Building Bazley's bound for ¹A₁, ³E₁ and ¹E₁ in H₆⁴⁺ (pentagonal pyramid, R = 1.25 bohr)

Two electrons move in the continuum around fixed nuclei: H(1) is the apex of a pentagonal pyramid with every edge R, and H(2), H(3), H(4), H(5) and H(6) go round its base, where R = 1.25. In atomic units Ĥ = h₁ + h₂ + 1/r₁₂, with h = −∇²/2 − 1/r_H(1) − 1/r_H(2) − 1/r_H(3) − 1/r_H(4) − 1/r_H(5) − 1/r_H(6). Energies omit the nuclear repulsion, 10·1/1.25 + 5·1/2.023 ≈ 10.472. The point group is C5v, with H(1) at (0, 0, 0.55) and H(2) at (1.06, 0, −0.11) and the others placed by symmetry. In each of the sectors ¹A₁ (totally symmetric), ³E₁ (transforming like x) and ¹E₁, the levels are E₀ ≤ E₁ ≤ …, with each multiplet counted once. Which configurations carry the lower bound on E₀?

Bounds are rounded outwards (lower ones down, upper ones up). Gaps and percentages come from the printed numbers.

The states of h below −0.84 are counted by the eigenvalues above 1 of its Birman–Schwinger kernel. Expanding that in 1710 Sturmians, with a bound on the rest, shows that eigenvalue number 30 is at most 0.957, so there are only 29: 9×a₁ + 6×e₁ + 4×e₂. Gaussian orbitals |i⟩ approximate those, and 3×a₁ + 2×e₂ + 2×e₁ more, marked °, allow for correlation. Bounds on their residuals prove h ≥ Σ eᵢ|i⟩⟨i| − 0.84(1 − P), where P projects on all 40. These are the main ones used below, with their radius about the centre of charge, their mean inverse distance from each kind of centre (which shows where they sit) and their e:

orbital | √⟨r²⟩ | ⟨1/r_H(1)⟩ | ⟨1/r_H(2)⟩ | e
1a₁ | 1.03 | 1.27 | 0.90 | −4.568
1e₁ | 1.39 | 0.79 | 0.85 | −3.303
2a₁ | 1.48 | 1.05 | 0.67 | −2.797
3a₁ | 2.11 | 0.71 | 0.57 | −2.172
1e₂ | 1.9 | 0.60 | 0.70 | −2.117
2e₁ | 2.2 | 0.56 | 0.52 | −1.767
3e₁ | 2.9 | 0.44 | 0.44 | −1.580
6a₁ | 3.8 | 0.40 | 0.34 | −1.216
3e₂ | 3.6 | 0.34 | 0.36 | −1.128
6e₁ | 5.0 | 0.27 | 0.27 | −0.936
10a₁° | 2.8 | 0.87 | 0.61 | −0.656
6e₂° | 2.8 | 0.58 | 0.67 | −0.530
8e₁° | 2.9 | 0.72 | 0.64 | −0.310

Without repulsion a configuration has its bare energy, the sum of its e. A state with an electron outside P is only known to lie above −4.568 − 0.84 = −5.408, a ceiling on every bound from these orbitals. Bazley's projection restores part of the repulsion: by Cauchy–Schwarz, 1/r₁₂ is at least the operator that is (Q r₁₂ Q)⁻¹ on a set Q of configurations and 0 elsewhere, so that replacement lowers every level. A bound is set either by an eigenvalue of the matrix inside Q or by something left outside. Q starts from the lowest configuration. Each later step adds the lowest one outside if that holds the bound down, and otherwise the one that gains most at that step. The first few give a certificate: with their bare energies D on a diagonal and a rounded matrix M ≥ Q r₁₂ Q, completing squares in D + M⁻¹ − x leaves as many negative ones as there are eigenvalues below x. That is done with the exact M⁻¹ and shown rounded, without terms under 0.0005, and rounding M and x can leave it a little below the table's row for the same configurations. The conclusions use each table's last row, and not these short certificates.

¹A₁ has 12·13/2 (a₁⊗a₁) + 8·9/2 (e₁⊗e₁) + 6·7/2 (e₂⊗e₂) = 135 configurations. From above, 64 correlated Gaussians give −8.2432, which leaves 0.8928 to recover from bare (1a₁)².

added to Q | its bare energy | bound set by | E₀ ≥ | recovered
(1a₁)² | −4.568 − 4.568 = −9.136 | Q's matrix | −8.384 | 84.2%
(1e₁)² | −3.303 − 3.303 = −6.606 | Q's matrix | −8.355 | 87.5%
1a₁ 3a₁ | −4.568 − 2.172 = −6.740 | Q's matrix | −8.334 | 89.8%
(2a₁)² | −2.797 − 2.797 = −5.594 | Q's matrix | −8.327 | 90.6%
1e₁ 3e₁ | −3.303 − 1.580 = −4.883 | Q's matrix | −8.322 | 91.2%
1a₁ 10a₁° | −4.568 − 0.656 = −5.224 | Q's matrix | −8.318 | 91.6%
1a₁ 6a₁ | −4.568 − 1.216 = −5.784 | Q's matrix | −8.310 | 92.5%
all 135 |  | Q's matrix | −8.274 | 96.6%

For the first three, with x = −8.335:

rows of M | rows of M⁻¹, to four decimals | diagonal of D + M⁻¹ − x
1.330  −0.339  −0.348 | 0.8164  0.1364  0.1138 | 0.0154
−0.339  1.762  0.320 | 0.1364  0.6064  −0.0694 | 2.3354
−0.348  0.320  2.113 | 0.1138  −0.0694  0.5025 | 2.0975

The quadratic form is about 2.335(v₂ + 0.058v₁ − 0.030v₃)² + 2.095(v₃ + 0.056v₁)² + 0.0008v₁². Outside Q nothing is below 1a₁ 2a₁ at −7.365, so E₀ ≥ −8.335, against the table's −8.334.

³E₁ has 12·8 (a₁⊗e₁) + 8·6 (e₁⊗e₂) + 6·5/2 (e₂⊗e₂) = 159 configurations. From above, 64 correlated Gaussians give −7.2687, which leaves 0.6023 to recover from bare 1a₁ 1e₁.

added to Q | its bare energy | bound set by | E₀ ≥ | recovered
1a₁ 1e₁ | −4.568 − 3.303 = −7.871 | Q's matrix | −7.328 | 90.2%
1e₁ 3a₁ | −3.303 − 2.172 = −5.475 | Q's matrix | −7.315 | 92.3%
1e₁ 1e₂ | −3.303 − 2.117 = −5.420 | Q's matrix | −7.308 | 93.5%
1a₁ 3e₁ | −4.568 − 1.580 = −6.148 | Q's matrix | −7.303 | 94.3%
1a₁ 8e₁° | −4.568 − 0.310 = −4.878 | Q's matrix | −7.301 | 94.6%
1a₁ 6e₁ | −4.568 − 0.936 = −5.504 | Q's matrix | −7.298 | 95.1%
1e₁ 10a₁° | −3.303 − 0.656 = −3.959 | Q's matrix | −7.296 | 95.5%
all 159 |  | Q's matrix | −7.278 | 98.5%

For the first three, with x = −7.309:

rows of M | rows of M⁻¹, to four decimals | diagonal of D + M⁻¹ − x
1.842  −0.365  −0.264 | 0.5677  0.0795  0.0631 | 0.0057
−0.365  2.468  0.175 | 0.0795  0.4187  −0.0243 | 2.2527
−0.264  0.175  2.155 | 0.0631  −0.0243  0.4737 | 2.3627

The quadratic form is about 2.363(v₃ + 0.027v₁ − 0.010v₂)² + 2.252(v₂ + 0.036v₁)² + 0.0011v₁². Outside Q nothing is below 1a₁ 2e₁ at −6.335, so E₀ ≥ −7.309, against the table's −7.308.

¹E₁ has 12·8 (a₁⊗e₁) + 8·6 (e₁⊗e₂) + 6·7/2 (e₂⊗e₂) = 165 configurations. From above, 64 correlated Gaussians give −7.0014, which leaves 0.8696 to recover from bare 1a₁ 1e₁.

added to Q | its bare energy | bound set by | E₀ ≥ | recovered
1a₁ 1e₁ | −4.568 − 3.303 = −7.871 | Q's matrix | −7.138 | 84.3%
1e₁ 1e₂ | −3.303 − 2.117 = −5.420 | Q's matrix | −7.115 | 86.9%
1a₁ 3e₁ | −4.568 − 1.580 = −6.148 | Q's matrix | −7.099 | 88.8%
1a₁ 8e₁° | −4.568 − 0.310 = −4.878 | Q's matrix | −7.090 | 89.8%
1a₁ 6e₁ | −4.568 − 0.936 = −5.504 | Q's matrix | −7.080 | 91.0%
1e₁ 6e₂° | −3.303 − 0.530 = −3.833 | Q's matrix | −7.076 | 91.4%
1e₁ 3e₂ | −3.303 − 1.128 = −4.431 | Q's matrix | −7.072 | 91.9%
all 165 |  | Q's matrix | −7.040 | 95.6%

For the first three, with x = −7.1:

rows of M | rows of M⁻¹, to four decimals | diagonal of D + M⁻¹ − x
1.364  −0.331  −0.352 | 0.7843  0.1159  0.0895 | 0.0133
−0.331  2.122  0.154 | 0.1159  0.4902  −0.0120 | 2.1702
−0.352  0.154  2.886 | 0.0895  −0.0120  0.3581 | 1.3101

The quadratic form is about 2.170(v₂ + 0.053v₁ − 0.006v₃)² + 1.310(v₃ + 0.069v₁)² + 0.0010v₁². Outside Q nothing is below 1a₁ 2e₁ at −6.335, so E₀ ≥ −7.1, against the table's −7.099.

Taking out of the full Q every configuration with an orbital of one symmetry lowers the bounds by:

orbitals | ¹A₁ | ³E₁ | ¹E₁
a₁ | 0.862 (to bare (1a₁)²) | 0.593 (to bare 1a₁ 1e₁) | 0.831 (to bare 1a₁ 1e₁)
e₁ | 0.045 | 0.593 (to bare 1a₁ 1e₁) | 0.831 (to bare 1a₁ 1e₁)
e₂ | 0.005 | 0.011 | 0.041

The full bounds took 61 s. In the vector that attains each (uncertified), the slack comes from the projected repulsion and from replacing h by e. Those two parts reach from the unrounded bound up to that vector's own true energy, and so need not add up to the gap to the Gaussians' upper bound. That gap is also given relative to the ionization energy (the ion's ground energy, from a separate trial function, less this level's upper bound: −4.566 + 8.243 = 3.677 for ¹A₁, −4.566 + 7.268 = 2.702 for ³E₁, −4.566 + 7.001 = 2.435 for ¹E₁).

sector | leading weights | true − projected repulsion | ⟨h₁ + h₂⟩ − bare | gap
¹A₁ | (1a₁)² 0.982, 1a₁ 3a₁ 0.0070, (1e₁)² 0.0064 | 0.8457 − 0.8137 = 0.0320 | 0.0039 | 0.0308 (0.84%)
³E₁ | 1a₁ 1e₁ 0.993, 1a₁ 3e₁ 0.0021, 1e₁ 3a₁ 0.0020 | 0.5828 − 0.5775 = 0.0053 | 0.0035 | 0.0093 (0.34%)
¹E₁ | 1a₁ 1e₁ 0.978, 1a₁ 3e₁ 0.011, 1e₁ 1e₂ 0.0052 | 0.8243 − 0.7825 = 0.0418 | 0.0045 | 0.0386 (1.6%)